H₆⁴⁺ as a chain of three pairs: a lower bound from the local energy of a Jastrow function, built term by term from a shortlist

Two electrons move around these fixed nuclei, with positions (x, y, z) in bohr:
  1: charge 1 at (0, 0, −5.8)
  2: charge 1 at (0, 0, −3.8)
  3: charge 1 at (0, 0, −1)
  4: charge 1 at (0, 0, 1)
  5: charge 1 at (0, 0, 3.8)
  6: charge 1 at (0, 0, 5.8)
E is the ground-state energy. In atomic units, without the constant repulsion between the nuclei, H = −∇²/2 + V, where ∇ acts on the coordinates of both electrons, u is the distance between them, and V is 1/u plus the sum over electrons and nuclei of −(charge)/(distance). Write Δ for ∇².
A variational calculation with many Gaussians gives −3.638, a little above E (computed). The task is to prove a lower bound without a basis set.

Terms that are alike share a coefficient, and are written as sums:
  Σ is over all the nuclei
  Σ_A is over nuclei 1 and 6
  Σ_B is over nuclei 2 and 5
  Σ_C is over nuclei 3 and 4
  Σ_L is over the pair (3, 4), 2.0 apart
  Σ_M is over the pairs (2, 3) and (5, 4), 2.8 apart
Inside a sum, a is an electron's distance from the first nucleus and b from the second. So |∇a| = 1 and Δa = 2/a, and c = ∇a·∇b is the cosine of the angle between the directions to the two nuclei. Also r² = x² + y² + z². A term for one electron stands for its sum over both.
Terms for both electrons depend on u and, inside a sum, on the electrons' distances a₁ and a₂ from the nucleus, on Hylleraas's coordinates s = a₁ + a₂ and t = a₁ − a₂, and on the scalar product h of their positions measured from it. In those terms p = a₁a₂, and c is instead h/p, the cosine of the angle between the electrons. Then
  |∇s|² = 2, |∇t|² = 2, |∇u|² = 2, |∇h|² = (s² + t²)/2, ∇s·∇t = 0, ∇s·∇u = s(1 − c)/u, ∇s·∇h = sc, ∇t·∇u = t(1 + c)/u, ∇t·∇h = −tc, ∇u·∇h = −u, Δs = 2s/p, Δt = −2t/p, Δu = 4/u, Δh = 0.

The local energy of φ = exp(−S) is
  W = Hφ/φ = V + ΔS/2 − |∇S|²/2.
For any state ψ, integration by parts gives ⟨ψ|H − W|ψ⟩ = ∫|∇ψ − ψ∇φ/φ|²/2 ≥ 0, so E ≥ inf W (Barta's inequality). Here S must be finite inside the region. It may have cusps, but no kink across a surface, which would add a delta function to W. W is concave in the coefficients of S, so optimizing them is a convex problem with one constraint for each configuration, and only a few constraints are active. Adding a multiple of f to S changes W at the rate Δf/2 − ∇S·∇f. It can raise the best bound by at most its coefficient times the sum of these rates, weighted by the active constraints' Lagrange multipliers. Limits are for ε → 0⁺. Where W diverges, the constraint is that its leading coefficient is not negative, and the rates are those of that coefficient. The rates use the printed coefficients. Multipliers and optimized values are only computed. The multipliers add up to 1, apart from those where W diverges, and negligible ones are left out. “Proved” means that W ≥ the bound was verified for all configurations by interval arithmetic on boxes, with 1/r as a coordinate far away, and with each pole bounded through its coefficient. In six dimensions that is costly, so only the last S is proved. To keep it affordable, the optimization holds the coefficient of each pole at a nucleus above 0.012, and that of 1/u above 0.15. The proved bound is rounded down, and the gaps and the final percentage come from the printed energies.

Start with S = α Σ_A(a) + β Σ_B(a) + γ Σ_C(a), a product of orbitals on all the nuclei. W's poles at the nuclei must not be negative, so α ≥ 1, β ≥ 1 and γ ≥ 1. But far away all the ∇a are parallel, so |∇S|² tends to at least 72, and the best bound is only −36. S needs each cusp only near its own nucleus.

The first new term comes from a scan of logarithms and reciprocals of sums over the nuclei, with constants sized from the charges and the variational calculation. Every candidate in turn is added, with all the coefficients roughly optimized, and one is picked by how much of the gap to the computed E it closes, with a penalty for its length. The other candidates shown are sampled afterwards, favouring those that gain, but leaving out any that beat it or nearly tie. The numbers shown come from optimizing every table again, more thoroughly, after the whole search.

Round 1. About 80 candidates are tried for a term δf, including these:
  f = ln(Σ(exp(−2a))), for which, with m for the sum, ∇m = Σ((−2 exp(−2a))∇a), Δm = Σ((4 − 4/a) exp(−2a)) and Δf = Δm/m − |∇m|²/m².
  f = ln(Σ(1/(5 + a²))), for which, with m for the sum, ∇m = Σ((−2a/(5 + a²)²)∇a), Δm = Σ(8a²/(5 + a²)³ − 6/(5 + a²)²) and Δf = Δm/m − |∇m|²/m².
  f = ln(Σ(exp(−0.8a))), for which, with m for the sum, ∇m = Σ((−0.8 exp(−0.8a))∇a), Δm = Σ((0.64 − 1.6/a) exp(−0.8a)) and Δf = Δm/m − |∇m|²/m².
  f = ln(Σ_A(exp(−2a)) + 1.5 Σ_B(exp(−2a)) + Σ_C(exp(−2a))).
  f = ln(Σ_A(exp(−2a)) + 2 Σ_B(exp(−2a)) + Σ_C(exp(−2a))).
With all the coefficients optimized again:
  f | best δ | bound
  ln(Σ(exp(−2a))) | −0.52 | −4.64
  ln(Σ(1/(5 + a²))) | no gain (meaning under about 1% of what is left to gain)
  ln(Σ(exp(−0.8a))) | −1.7 | −3.87
  ln(Σ_A(exp(−2a)) + 1.5 Σ_B(exp(−2a)) + Σ_C(exp(−2a))) | −0.52 | −4.63
  ln(Σ_A(exp(−2a)) + 2 Σ_B(exp(−2a)) + Σ_C(exp(−2a))) | −0.53 | −4.62
Keep ln(Σ(exp(−0.8a))), so that S = α Σ_A(a) + β Σ_B(a) + γ Σ_C(a) + δ ln(Σ(exp(−0.8a))).
The optimum has δ ≈ −1.72, γ ≈ 0.0295, β ≈ 0.00701 and α ≈ 0.113, and before rounding gives inf W ≈ −3.873 (computed), which leaves a gap of 0.24 to the computed E.
At the optimum, the active constraints are:
  (1) electron 1 at (0.68, 0, −0.99), 0.68 from nucleus 3; electron 2 at (−0.77, 0, 4), 0.80 from nucleus 5; u ≈ 5.2: multiplier 0.93
  (2) electron 1 at (0.7, 0, −0.9), 0.71 from nucleus 3; electron 2 at (0, 0, 7.4), 1.6 from nucleus 6; u ≈ 8.3: multiplier 0.07

Later terms often gain nothing until others are there, so a larger search, which is not shown, first makes a shortlist. From about 260 simple terms, sized in the same way, it adds many to S, picking each to reduce the mean square of W's shortfall below a goal near the computed E. It then drops the least useful of them until nine are left, and repeats the adding and dropping twice more.
The later rounds go back to the S of round 1, and only decide in what order to add these terms, and when to stop. Each optimizes roughly with every unused one, then fully with the three that look best, and keeps the best of those. Their pairs are tried too, and the best pair is kept instead if it does clearly better and none of the three gains much alone. Only then are the pairs shown, without near-ties. A few other terms are drawn at random for comparison. They are never kept, and are left out if they nearly tie with the best of the three, or beat it.

Round 2. The shortlist has nine candidates for a term ηf, and these look best:
  f = u/(3 + u), Δf = 4/(u(3 + u)) − 8/(3 + u)² + 4u/(3 + u)³.
  f = ln(0.5 Σ_A(exp(−a)) + Σ_B(exp(−a)) + Σ_C(exp(−a))).
  f = Σ_B(a²/(3 + a)), Δf = Σ_B(6/(3 + a) − 6a/(3 + a)² + 2a²/(3 + a)³).
Others, for comparison:
  f = √(3 + r²), Δf = 3/√(3 + r²) − r²/((3 + r²)√(3 + r²)).
  f = Σ_A(h/(2 + s)²), Δf = Σ_A(−4hs/(p(2 + s)³) − 4sc/(2 + s)³ + 12h/(2 + s)⁴).
  f = Σ_A(h/(1 + s)³), Δf = Σ_A(−6hs/(p(1 + s)⁴) − 6sc/(1 + s)⁴ + 24h/(1 + s)⁵).
  f = Σ_B(1/(0.3 + a²)), Δf = Σ_B(8a²/(0.3 + a²)³ − 6/(0.3 + a²)²).
With all the coefficients optimized again:
  f | rates at (1), (2) | weighted sum | best η | bound
  u/(3 + u) | −0.033, −0.041 | −0.034 | −1.3 | −3.857
  ln(0.5 Σ_A(exp(−a)) + Σ_B(exp(−a)) + Σ_C(exp(−a))) | −0.14, 1.0 | −0.060 | −0.74 | −3.824
  Σ_B(a²/(3 + a)) | 0.28, −2.4 | 0.092 | 0.32 | −3.851
  √(3 + r²) | 0.14, −1.2 | 0.046 | 0.14 | −3.869
  Σ_A(h/(2 + s)²) | 0.015, 0.098 | 0.021 | 0.20 | −3.868
  Σ_A(h/(1 + s)³) | 0.0014, 0.012 | 0.0021 | 1.8 | −3.869
  Σ_B(1/(0.3 + a²)) | 1.7, 0.11 | 1.6 | 0.0061 | −3.865
Keep ln(0.5 Σ_A(exp(−a)) + Σ_B(exp(−a)) + Σ_C(exp(−a))), so that S = α Σ_A(a) + β Σ_B(a) + γ Σ_C(a) + δ ln(Σ(exp(−0.8a))) + η ln(0.5 Σ_A(exp(−a)) + Σ_B(exp(−a)) + Σ_C(exp(−a))).
The optimum has η ≈ −0.745, δ ≈ −0.698, γ ≈ 0.0459, β ≈ −0.0619 and α ≈ 0.177, and before rounding gives inf W ≈ −3.824 (computed), which leaves a gap of 0.19.
At the optimum, the active constraints are:
  (1) electron 1 at (0.65, 0, −0.42), 0.87 from nucleus 3; electron 2 at (−0.81, 0, 4.18), 0.89 from nucleus 5; u ≈ 4.8: multiplier 0.72
  (2) electron 1 at (0.86, 0, −1.51), 1.0 from nucleus 3; electron 2 at (−0.86, 0, 1.52), 1.0 from nucleus 4; u ≈ 3.5: multiplier 0.19
  (3) electron 1 at (0.4, 0, −0.1), 0.98 from nucleus 3; electron 2 at (0, 0, 7.2), 1.4 from nucleus 6; u ≈ 7.3: multiplier 0.09
  (4) electron 1 at (ε, 0, 3.8), on nucleus 5; electron 2 at (0.6, 0, −0.1), 1.1 from nucleus 3; u ≈ 3.9: εW → β − 0.6δ − 0.879η − 1 (to three digits), multiplier 0.15

Round 3. The shortlist has eight candidates for a term ζf, and these look best:
  f = u/(3 + u).
  f = Σ_B(h/(1 + s)²), Δf = Σ_B(−4hs/(p(1 + s)³) − 4sc/(1 + s)³ + 12h/(1 + s)⁴).
  f = ln(Σ(1/(0.5 + a²))), for which, with m for the sum, ∇m = Σ((−2a/(0.5 + a²)²)∇a), Δm = Σ(8a²/(0.5 + a²)³ − 6/(0.5 + a²)²) and Δf = Δm/m − |∇m|²/m².
Others, for comparison:
  f = z²/(3 + r²), Δf = 2/(3 + r²) − 14z²/(3 + r²)² + 8r²z²/(3 + r²)³.
  f = Σ(ln(1 + s)), Δf = Σ(2s/(p(1 + s)) − 2/(1 + s)²).
  f = Σ_M(1/(a² + b²)), Δf = Σ_M(−12/(a² + b²)² + 8a²/(a² + b²)³ + 8b²/(a² + b²)³ + 16abc/(a² + b²)³).
  f = Σ(ln(5 + s)), Δf = Σ(2s/(p(5 + s)) − 2/(5 + s)²).
With all the coefficients optimized again:
  f | rates at (1), (2), (3), (4) | weighted sum | best ζ | bound
  u/(3 + u) | −0.025, −0.10, −0.042, 0 | −0.041 | −0.44 | −3.811
  Σ_B(h/(1 + s)²) | 0.083, 0.054, 0.046, 0 | 0.074 | 0.16 | −3.817
  ln(Σ(1/(0.5 + a²))) | 0.42, 0.87, 1.2, 0 | 0.58 | 0.066 | −3.810
  z²/(3 + r²) | 0.20, −0.37, 0.25, 0 | 0.096 | no gain
  Σ(ln(1 + s)) | 0.043, −0.28, −0.59, 0.20 | −0.045 | no gain
  Σ_M(1/(a² + b²)) | 0.057, −0.017, 0.022, 0 | 0.040 | no gain
  Σ(ln(5 + s)) | 0.044, −0.12, −0.42, 0.11 | −0.012 | no gain
Some pairs, as ζf + κg:
  f | g | best ζ, κ | bound
  ln(Σ(1/(0.5 + a²))) | Σ_B(h/(1 + s)²) | 0.066, 0.12 | −3.803
  ln(Σ(1/(0.5 + a²))) | u/(3 + u) | 0.12, −0.76 | −3.790
  u/(3 + u) | Σ_B(h/(1 + s)²) | −1.3, −0.25 | −3.808
Keep ln(Σ(1/(0.5 + a²))) and u/(3 + u), so that S = α Σ_A(a) + β Σ_B(a) + γ Σ_C(a) + δ ln(Σ(exp(−0.8a))) + η ln(0.5 Σ_A(exp(−a)) + Σ_B(exp(−a)) + Σ_C(exp(−a))) + ζ ln(Σ(1/(0.5 + a²))) + κu/(3 + u).
The optimum has κ ≈ −0.765, ζ ≈ 0.117, η ≈ −1.27, δ ≈ −0.26, γ ≈ 0.0653, β ≈ −0.0903 and α ≈ 0.147, and before rounding gives inf W ≈ −3.79 (computed), which leaves a gap of 0.15.
At the optimum, the active constraints are:
  (1) electron 1 at (0.8, 0, −0.5), 0.94 from nucleus 3; electron 2 at (1.4, 0, 4.8), 1.7 from nuclei 5 and 6; u ≈ 5.3: multiplier 0.531
  (2) electron 1 at (0.43, 0, 3.97), 0.46 from nucleus 5; electron 2 at (0.64, 0, −0.57), 0.77 from nucleus 3; u ≈ 4.5: multiplier 0.39
  (3) electron 1 at (0.3, 0, 5.1), 0.76 from nucleus 6; electron 2 at (0.8, 0, −0.4), 1.0 from nucleus 3; u ≈ 5.5: multiplier 0.07
  (4) electron 1 at (−1.9, 0, 1.4), 1.9 from nucleus 4; electron 2 at (1.9, 0, −1.4), 1.9 from nucleus 3; u ≈ 4.7: multiplier 0.009

Round 4. The shortlist has six candidates for a term νf, and these look best:
  f = Σ_A(t²/(3 + u)²), Δf = Σ_A(4/(3 + u)² − 4t²/(p(3 + u)²) − 8t²(2 + c)/(u(3 + u)³) + 12t²/(3 + u)⁴).
  f = Σ_M(1/(3 + ab)), Δf = Σ_M(−2a/(b(3 + ab)²) − 2b/(a(3 + ab)²) − 2c/(3 + ab)² + 2a²/(3 + ab)³ + 2b²/(3 + ab)³ + 4abc/(3 + ab)³).
  f = Σ_B(h/(2 + s)²), Δf = Σ_B(−4hs/(p(2 + s)³) − 4sc/(2 + s)³ + 12h/(2 + s)⁴).
Another, for comparison:
  f = Σ_A(√(0.3 + a²)), Δf = Σ_A(3/√(0.3 + a²) − a²/((0.3 + a²)√(0.3 + a²))).
With all the coefficients optimized again:
  f | rates at (1), (2), (3), (4) | weighted sum | best ν | bound
  Σ_A(t²/(3 + u)²) | −0.029, −0.16, −0.23, 0.10 | −0.093 | −0.14 | −3.779
  Σ_M(1/(3 + ab)) | 0.11, −0.038, 0.052, 0.15 | 0.049 | 0.50 | −3.775
  Σ_B(h/(2 + s)²) | −0.032, −0.0026, 0.012, 0.11 | −0.016 | −0.26 | −3.786
  Σ_A(√(0.3 + a²)) | −0.449, 0.483, 1.24, −0.918 | 0.028 | 0.28 | −3.787
Some pairs, as νf + τg:
  f | g | best ν, τ | bound
  Σ_A(t²/(3 + u)²) | Σ_B(h/(2 + s)²) | −0.41, 0.63 | −3.772
  Σ_M(1/(3 + ab)) | Σ_B(h/(2 + s)²) | 0.47, −0.25 | −3.773
  Σ_M(1/(3 + ab)) | Σ_A(t²/(3 + u)²) | 0.52, −0.16 | −3.763
Keep Σ_M(1/(3 + ab)) and Σ_A(t²/(3 + u)²), so that S = α Σ_A(a) + β Σ_B(a) + γ Σ_C(a) + δ ln(Σ(exp(−0.8a))) + η ln(0.5 Σ_A(exp(−a)) + Σ_B(exp(−a)) + Σ_C(exp(−a))) + ζ ln(Σ(1/(0.5 + a²))) + κu/(3 + u) + ν Σ_M(1/(3 + ab)) + τ Σ_A(t²/(3 + u)²).
The optimum has τ ≈ −0.155, ν ≈ 0.521, κ ≈ −1.16, ζ ≈ 0.0627, η ≈ −0.938, δ ≈ −0.699, γ ≈ 0.0721, β ≈ −0.0519 and α ≈ 0.0498, and before rounding gives inf W ≈ −3.763 (computed), which leaves a gap of 0.13.
At the optimum, the active constraints are:
  (1) electron 1 at (1.2, 0, −0.7), 1.2 from nucleus 3; electron 2 at (−1.2, 0, 4.7), 1.5 from nucleus 5; u ≈ 5.9: multiplier 0.33
  (2) electron 1 at (0.3, 0, −0.4), 0.67 from nucleus 3; electron 2 at (1.4, 0, 4.5), 1.6 from nucleus 5; u ≈ 5.0: multiplier 0.3
  (3) electron 1 at (0.01, 0, 4.15), 0.35 from nucleus 5; electron 2 at (1.3, 0, −1.35), 1.3 from nucleus 3; u ≈ 5.6: multiplier 0.2
  (4) electron 1 at (0.2, 0, −0.5), 0.54 from nucleus 3; electron 2 at (0.8, 0, 2.8), 1.3 from nucleus 5; u ≈ 3.4: multiplier 0.12
  (5) electron 1 at (0, 0, 3.3), 0.50 from nucleus 5; electron 2 at (0, 0, 1.5), 0.50 from nucleus 4; u ≈ 1.8: multiplier 0.03
  (6) electron 1 at (0.8, 0, −0.4), 1.0 from nucleus 3; electron 2 at (1.3, 0, 4.6), 1.5 from nucleus 5; u ≈ 5.0: multiplier 0.02

Round 5. The shortlist has four candidates for a term ξf, and these look best:
  f = Σ_B(h/(1 + s)²).
  f = Σ_B(h/(2 + s)²).
  f = Σ_B(a²/(3 + a)).
Others, for comparison:
  f = Σ(h/(1 + s)²), Δf = Σ(−4hs/(p(1 + s)³) − 4sc/(1 + s)³ + 12h/(1 + s)⁴).
  f = ln(Σ_A(exp(−0.8a)) + 2 Σ_B(exp(−0.8a)) + Σ_C(exp(−0.8a))).
  f = ln(1.5 Σ_A(exp(−2a)) + Σ_B(exp(−2a)) + Σ_C(exp(−2a))).
With all the coefficients optimized again:
  f | rates at (1), (2), (3), (4), (5), (6) | weighted sum | best ξ | bound
  Σ_B(h/(1 + s)²) | 0.094, −0.024, 0.16, −0.10, −0.31, −0.043 | 0.034 | 0.55 | −3.756
  Σ_B(h/(2 + s)²) | 0.074, −0.022, 0.12, −0.078, −0.18, −0.035 | 0.026 | 0.73 | −3.755
  Σ_B(a²/(3 + a)) | −0.49, −0.021, −0.21, 0.96, 1.8, −0.26 | −0.046 | −0.20 | −3.757
  Σ(h/(1 + s)²) | 0.25, −0.16, 0.23, −0.29, −0.79, −0.18 | 0.018 | no gain
  ln(Σ_A(exp(−0.8a)) + 2 Σ_B(exp(−0.8a)) + Σ_C(exp(−0.8a))) | 0.665, 0.0759, −0.904, −0.467, −1.02, 0.460 | −0.016 | −0.37 | −3.761
  ln(1.5 Σ_A(exp(−2a)) + Σ_B(exp(−2a)) + Σ_C(exp(−2a))) | 2.1, 0.60, −2.1, −0.95, −3.2, 1.7 | 0.28 | 0.021 | −3.760
Some pairs, as ξf + θg:
  f | g | best ξ, θ | bound
  Σ_B(h/(2 + s)²) | Σ_B(h/(1 + s)²) | 0.40, 0.27 | −3.755
  Σ_B(h/(1 + s)²) | Σ_B(a²/(3 + a)) | 0.49, −0.20 | −3.750
Keep Σ_B(h/(1 + s)²) and Σ_B(a²/(3 + a)), so that S = α Σ_A(a) + β Σ_B(a) + γ Σ_C(a) + δ ln(Σ(exp(−0.8a))) + η ln(0.5 Σ_A(exp(−a)) + Σ_B(exp(−a)) + Σ_C(exp(−a))) + ζ ln(Σ(1/(0.5 + a²))) + κu/(3 + u) + ν Σ_M(1/(3 + ab)) + τ Σ_A(t²/(3 + u)²) + ξ Σ_B(h/(1 + s)²) + θ Σ_B(a²/(3 + a)).
The optimum has θ ≈ −0.205, ξ ≈ 0.492, τ ≈ −0.401, ν ≈ 0.64, κ ≈ −0.502, ζ ≈ 0.0464, η ≈ −0.961, δ ≈ −0.483, γ ≈ 0.135, β ≈ 0.0757 and α ≈ 0.0635, and before rounding gives inf W ≈ −3.75 (computed), which leaves a gap of 0.11.
At the optimum, the active constraints with the largest multipliers are:
  (1) electron 1 at (1.16, 0, −0.59), 1.2 from nucleus 3; electron 2 at (0.27, 1.05, 4.7), 1.4 from nucleus 5; u ≈ 5.5: multiplier 0.576
  (2) electron 1 at (0, 0, 0.6), 0.40 from nucleus 4; electron 2 at (0.5, 0, −3.6), 0.54 from nucleus 2; u ≈ 4.2: multiplier 0.14
  (3) electron 1 at (0.17, 0, 1.49), 0.52 from nucleus 4; electron 2 at (1.34, 0, 4.89), 1.6 from nucleus 6; u ≈ 3.6: multiplier 0.1
  (4) electron 1 at (1.1, 0, −2), 1.5 from nucleus 3; electron 2 at (−1.1, 0, 2), 1.5 from nucleus 4; u ≈ 4.6: multiplier 0.08

Round 6. The shortlist has two candidates for a term ωf:
  f = Σ_B(h/(2 + s)²).
  f = Σ_A(t²/(5 + s)³), Δf = Σ_A(4/(5 + s)³ − 4t²/(p(5 + s)³) − 6st²/(p(5 + s)⁴) + 24t²/(5 + s)⁵).
Another, for comparison:
  f = Σ_L(ln(a² + b²)), Δf = Σ_L(12/(a² + b²) − 4a²/(a² + b²)² − 4b²/(a² + b²)² − 8abc/(a² + b²)²).
With all the coefficients optimized again:
  f | best ω | bound
  Σ_B(h/(2 + s)²) | no gain
  Σ_A(t²/(5 + s)³) | 18 | −3.740
  Σ_L(ln(a² + b²)) | 0.035 | −3.748
One pair, as ωf + σg:
  f | g | best ω, σ | bound
  Σ_A(t²/(5 + s)³) | Σ_B(h/(2 + s)²) | 21, 3.2 | −3.733
Keep Σ_A(t²/(5 + s)³) and Σ_B(h/(2 + s)²), so that S = α Σ_A(a) + β Σ_B(a) + γ Σ_C(a) + δ ln(Σ(exp(−0.8a))) + η ln(0.5 Σ_A(exp(−a)) + Σ_B(exp(−a)) + Σ_C(exp(−a))) + ζ ln(Σ(1/(0.5 + a²))) + κu/(3 + u) + ν Σ_M(1/(3 + ab)) + τ Σ_A(t²/(3 + u)²) + ξ Σ_B(h/(1 + s)²) + θ Σ_B(a²/(3 + a)) + ω Σ_A(t²/(5 + s)³) + σ Σ_B(h/(2 + s)²).
The optimum has σ ≈ 3.21, ω ≈ 20.6, θ ≈ −0.392, ξ ≈ −1.9, τ ≈ −0.617, ν ≈ 0.447, κ ≈ −0.848, ζ ≈ 0.0287, η ≈ −1.21, δ ≈ 0.00813, γ ≈ 0.153, β ≈ 0.09 and α ≈ 0.354, and before rounding gives inf W ≈ −3.733 (computed), which leaves a gap of 0.095.

With the coefficients rounded one at a time, optimizing the rest again, and with room left for the interval arithmetic,
  S = 0.35 Σ_A(a) + 0.096 Σ_B(a) + 0.156 Σ_C(a) + 0.003 ln(Σ(exp(−0.8a))) − 1.2 ln(0.5 Σ_A(exp(−a)) + Σ_B(exp(−a)) + Σ_C(exp(−a))) + 0.03 ln(Σ(1/(0.5 + a²))) − 0.9u/(3 + u) + 0.4 Σ_M(1/(3 + ab)) − 0.6 Σ_A(t²/(3 + u)²) − 2.5 Σ_B(h/(1 + s)²) − 0.4 Σ_B(a²/(3 + a)) + 20 Σ_A(t²/(5 + s)³) + 4 Σ_B(h/(2 + s)²)
is proved to give E ≥ −3.744. Without the electrons' repulsion the energy would be −4.028 (computed), so the bound recovers about 73% of what the repulsion adds.